Lehmann's bounds on four ¹A′ levels of LiHeH⁴⁺ (isosceles triangle with apex angle 90°, R = 0.8 bohr)

Two electrons move in the continuum around fixed nuclei: Li and H are each a distance R from He, at an angle of 90°, where R = 0.8. In atomic units Ĥ = h₁ + h₂ + 1/r₁₂, with h = −∇²/2 − 3/r_Li − 2/r_He − 1/r_H. Energies omit the nuclear repulsion, 2/0.8 + 6/0.8 + 3/1.1314 ≈ 12.652. The point group is Cs, with Li at (0.42, 0, 0), He at (−0.34, −0.25, 0) and H at (−0.59, 0.51, 0). In the sector ¹A′ (totally symmetric), the levels are E₀ ≤ E₁ ≤ …, with each multiplet counted once. Enclose the lowest few together.

Energy bounds are rounded outwards (lower ones and ρ down, upper ones up), and certified gaps are rounded up. Heights above E₀ and their percentages come from the printed bounds.

The states of h below −0.85 are counted by the eigenvalues above 1 of its Birman–Schwinger kernel. Expanding that in 1950 Sturmians, with a bound on the rest, shows that eigenvalue number 31 is at most 0.951, so there are only 30: 20×a′ + 10×a″. Gaussian orbitals |i⟩ approximate those, and 6×a′ + 3×a″ more allow for correlation. Bounds on their residuals prove h ≥ Σ eᵢ|i⟩⟨i| − 0.85(1 − P), where P projects on all 39. These are the main ones used below, with their radius about the centre of charge, their mean inverse distance from each kind of centre (which shows where they sit) and their e:

orbital | √⟨r²⟩ | ⟨1/r_Li⟩ | ⟨1/r_He⟩ | ⟨1/r_H⟩ | e
1a′ | 0.613 | 2.73 | 1.69 | 1.04 | −8.229
2a′ | 0.858 | 1.67 | 1.93 | 1.26 | −5.187
3a′ | 1.12 | 1.02 | 1.15 | 1.29 | −3.828
4a′ | 1.6 | 0.91 | 0.79 | 0.63 | −2.917
5a′ | 1.9 | 0.77 | 0.76 | 0.80 | −2.218
6a′ | 1.8 | 0.72 | 0.74 | 0.72 | −2.112

Without repulsion a configuration has its bare energy, the sum of its e. A state with an electron outside P is only known to lie above −8.229 − 0.85 = −9.079, a ceiling on every bound from these orbitals. Bazley's projection restores part of the repulsion: by Cauchy–Schwarz, 1/r₁₂ is at least the operator that is (Q r₁₂ Q)⁻¹ on a set Q of configurations and 0 elsewhere, so that replacement lowers every level.

Alone in Q, a configuration is lifted by 1/⟨r₁₂⟩, which is less than its true ⟨1/r₁₂⟩, while the others stay at their bare energies. The lowest few are:

sector | configuration | bare | ⟨r₁₂⟩ | bare + 1/⟨r₁₂⟩ | ⟨1/r₁₂⟩
¹A′ | (1a′)² | −8.229 − 8.229 = −16.458 | 0.7414 | −15.11 | 1.80
¹A′ | 1a′ 2a′ | −8.229 − 5.187 = −13.416 | 0.8408 | −12.23 | 1.66
¹A′ | 1a′ 3a′ | −8.229 − 3.828 = −12.057 | 1.129 | −11.17 | 1.15
¹A′ | 1a′ 4a′ | −8.229 − 2.917 = −11.146 | 1.565 | −10.51 | 0.885
¹A′ | 1a′ 5a′ | −8.229 − 2.218 = −10.447 | 1.857 | −9.91 | 0.738
¹A′ | (2a′)² | −5.187 − 5.187 = −10.374 | 1.068 | −9.44 | 1.30
¹A′ | 1a′ 6a′ | −8.229 − 2.112 = −10.341 | 1.752 | −9.77 | 0.726

That projection supplies a ρ ≤ Eₙ. Take the lowest n Ritz functions ψ of K correlated Gaussians, with upper bounds λ and residuals r = (Ĥ − λ)ψ. If their matrix of (Ĥ − x)(Ĥ − ρ) has k negative eigenvalues, then at least k levels lie between x and ρ, so Eₙ₋ₖ > x. That is Lehmann's bound. Even with half its kinetic energy, h is certified to stay above −12.9. So with T the electrons' kinetic energy and any s > 0, Ĥ + c ≥ (T + s)/2 for c = 25.8 + s/2. Dividing the product by Ĥ + c gives a weighted bound, in which (ρ + c)μ takes the place of ‖r‖² when x is near λ, for a certified μ ≥ 2⟨r|(T + s)⁻¹|r⟩. For comparison, "one by one" estimates the gap from applying that to single functions from the top down, each taking as its ρ the better of the result for the level above and Bazley's bound on it.

¹A′ has 26·27/2 (a′⊗a′) + 13·14/2 (a″⊗a″) = 442 configurations. With Q made from the lowest orbitals:

orbitals | size of Q | E₀ ≥ | E₁ ≥ | E₂ ≥ | E₃ ≥ | E₄ ≥
1 | 1 | −15.110 | −13.416 | −12.057 | −11.146 | −10.447
2 | 3 | −15.064 | −12.190 | −12.057 | −11.146 | −10.447
3 | 6 | −15.056 | −12.187 | −11.163 | −11.146 | −10.447
4 | 7 | −15.051 | −12.187 | −11.163 | −11.146 | −10.447
6 | 16 | −15.015 | −12.152 | −11.159 | −10.470 | −10.341
9 | 31 | −15.012 | −12.133 | −11.152 | −10.464 | −10.114
13 | 55 | −15.007 | −12.132 | −11.120 | −10.463 | −9.882
30 | 265 | −14.991 | −12.115 | −11.108 | −10.431 | −9.862
34 | 331 | −14.979 | −12.074 | −11.091 | −10.429 | −9.841
39 | 442 | −14.881 | −11.987 | −11.040 | −10.372 | −9.817

Take n = 4, ρ = −9.817, s = 5 and c = 28.3. In brackets is each Ritz value's gap to its weighted lower bound, with both rounded outwards:

K | λ₀ | λ₁ | λ₂ | λ₃ | seconds
8 | −14.354 (8.719) | −11.456 (7.558) | −10.527 (6.436) | −10.021 (6.064) | 0.5
16 | −14.671 (1.178) | −11.730 (3.614) | −10.765 (4.092) | −10.238 (3.580) | 1.1
32 | −14.753 (0.200) | −11.834 (0.969) | −10.929 (1.553) | −10.301 (1.958) | 2.4
64 | −14.770 (0.053) | −11.862 (0.183) | −10.982 (0.358) | −10.327 (0.599) | 5.6
128 | −14.7754 (0.0090) | −11.870 (0.036) | −10.991 (0.077) | −10.334 (0.105) | 16
256 | −14.7762 (0.0015) | −11.8716 (0.0054) | −10.993 (0.012) | −10.336 (0.018) | 55

At K = 256, the certified gaps compare with the estimates from the matrix's diagonal alone:

level | ‖r‖²/(ρ − λ) | unweighted gap | μ(ρ + c)/(ρ − λ) | weighted gap | one by one
E₀ | 2.47/4.9592 ≈ 0.50 | 0.59 | 0.000380·18.483/4.9592 ≈ 0.0014 | 0.0015 | 0.0022
E₁ | 2.16/2.0546 ≈ 1.1 | 1.8 | 0.000580·18.483/2.0546 ≈ 0.0052 | 0.0054 | 0.012
E₂ | 1.84/1.176 ≈ 1.6 | 2.0 | 0.000739·18.483/1.176 ≈ 0.012 | 0.012 | 0.021
E₃ | 1.71/0.519 ≈ 3.3 | 2.3 | 0.000498·18.483/0.519 ≈ 0.018 | 0.018 | 0.018

level | leading configurations (uncertified) | best enclosure | height above E₀
E₀ | (1a′)² 97% | [−14.7777, −14.7762] | —
E₁ | 1a′ 2a′ 95% | [−11.8770, −11.8716] | [2.8992, 2.9061] (±0.12%)
E₂ | 1a′ 3a′ 96% | [−11.005, −10.993] | [3.7712, 3.7847] (±0.18%)
E₃ | 1a′ 4a′ 94% | [−10.354, −10.336] | [4.4222, 4.4417] (±0.22%)